The saturation field of the Kondo lattice model on the chain

Spin-½ electrons move on an infinite one-dimensional lattice. Each site i also has a localized spin ½, labelled i′. The bonds are j–(j+1). Each site has two bonds.

  H = −Σ_bonds t T_ij + Σ_sites J_K S_i·S_i′,

with T_ij = Σ_σ (c†_iσ c_jσ + h.c.), n_i = n_i↑ + n_i↓ and S_i the spin at i. Here t = 1 and J_K = 4. There is n = 1 electron per site. A field adds −ω times the total Sᶻ. What is the least ω = ω_c at which the state with all spins up is a ground state?

Bounds are rounded outwards (lower ones down, upper ones up), and Lanczos's values of Δ up. Percentages come from the printed bounds.

A lower bound on ω_c. The polarized state cannot hop, and is an eigenstate of H with energy 1 per site. If one flipped spin changes H by Δ, a dilute gas of them wins for ω < −Δ. Apply 2 S⁻_i − S⁻_i′, summed over the cells R with phase exp(ikR) at k = π. Lanczos's recursion from this state has the diagonal elements −3.6, −178/245, ≈−2.7082, ≈−1.9298, ≈−1.7756 and squared couplings 7.84, 12680/2401, ≈2.4751, ≈5.5913. Numbers marked ≈ are rounded from exact fractions, which the later steps use. Two vectors give Δ = −106/49 − √(123904/60025 + 7.84) ≤ −5.3103, and further ones −5.8636, −5.9878 and −6.0562.
A larger basis has every configuration, up to translation, that H reaches in a few steps from a flip within one site. With 26 of them, the lowest Δ is about −4.000 at k = 0, −4.138 at π/6, −4.544 at π/3, −5.108 at π/2, −5.635 at 2π/3, −5.991 at 5π/6 and −6.115 at π. At k = π the proved bounds are:
steps | configurations | ω_c is at least
1 | 4 | 5.4641
2 | 6 | 5.8637
3 | 8 | 6.0000
4 | 10 | 6.0570
6 | 14 | 6.0981
9 | 20 | 6.1125
12 | 26 | 6.1154
The flip can also fall apart. A hole at k = π changes H by at most −3.0000, and a distant down electron at k = 0 by at most −3.0000, so ω_c ≥ 6, which is no better.

An upper bound. Spread the terms of one cell of H − ωSᶻ over equivalent places in a cluster operator h. The whole is then a positive sum of symmetric copies of h, so if all spins up is lowest in each, it is an exact ground state. The table has the least ω for which this was proved, with each type of term's total shared equally and with the shares optimized.
row | sites | bonds | equal weights | optimized | excess over 6.1154 | seconds
(a) | 0 1 | 1 | 6.473 | 6.473 | 5.8% | <0.1
(b) | 0 1 2 | 2 | 6.599 | 6.341 | 3.7% | 0.1
(c) | 0 1 2 3 | 3 | 6.609 | 6.272 | 2.6% | 0.5

Row (a), with sites numbered from 1 as listed, has bonds 12. At ω = 6.48, take
  h = −T_12 + 4(S_1·S_1′ + S_2·S_2′)/2 − 6.48(Sᶻ_1 + Sᶻ_2)/2 − 6.48(Sᶻ_1′ + Sᶻ_2′)/2.
All spins up has −5.48. With Sᶻ lower by ½, 1, 3/2, … the lowest levels exceed that by about 0.12, 0.004, 1.63, 2.11, 4.87, 6.48, 9.84, 12.96. So ω_c ≤ 6.48. The table's 6.473 has a separate certificate, not shown, with less rounded coefficients.

Row (b) has bonds 12 23. At ω = 6.35, take
  h = −(T_12 + T_23)/2 + 1.268(S_1·S_1′ + S_3·S_3′)/2 + 2.732 S_2·S_2′ − 2.642(Sᶻ_1 + Sᶻ_3)/2 − 3.708 Sᶻ_2 − 2.018(Sᶻ_1′ + Sᶻ_3′)/2 − 4.332 Sᶻ_2′.
All spins up has −5.35. The levels exceed that by about 0.05, 0.003, 0.42, 0.56, 1.30, 1.59, 2.54, 3.39, 4.75, 5.79, 9.91, 12.70. So ω_c ≤ 6.35. The table's 6.341 has a separate certificate.

Row (c) has bonds 12 23 34. At ω = 6.28, take
  h = −0.501(T_12 + T_34)/2 − 0.499 T_23 + 0.444(S_1·S_1′ + S_4·S_4′)/2 + 3.556(S_2·S_2′ + S_3·S_3′)/2 − 1.165(Sᶻ_1 + Sᶻ_4)/2 − 5.115(Sᶻ_2 + Sᶻ_3)/2 − 0.701(Sᶻ_1′ + Sᶻ_4′)/2 − 5.579(Sᶻ_2′ + Sᶻ_3′)/2.
All spins up has −5.28. The levels exceed that by about 0.03, 0.002, 0.16, 0.20, 0.45, 0.51, 0.83, 1.12, 1.62, 2.08, 3.02, 3.50, 6.00, 7.68, 10.30, 12.56. So ω_c ≤ 6.28. The table's 6.272 has a separate certificate.

Row (c) is best, and equal weights reach only 6.473. Result: 6.1154 ≤ ω_c ≤ 6.272. So no larger complex can lie more than 0.1566 per flip below the best of the trial states. The upper bound comes from the separate certificate for row (c).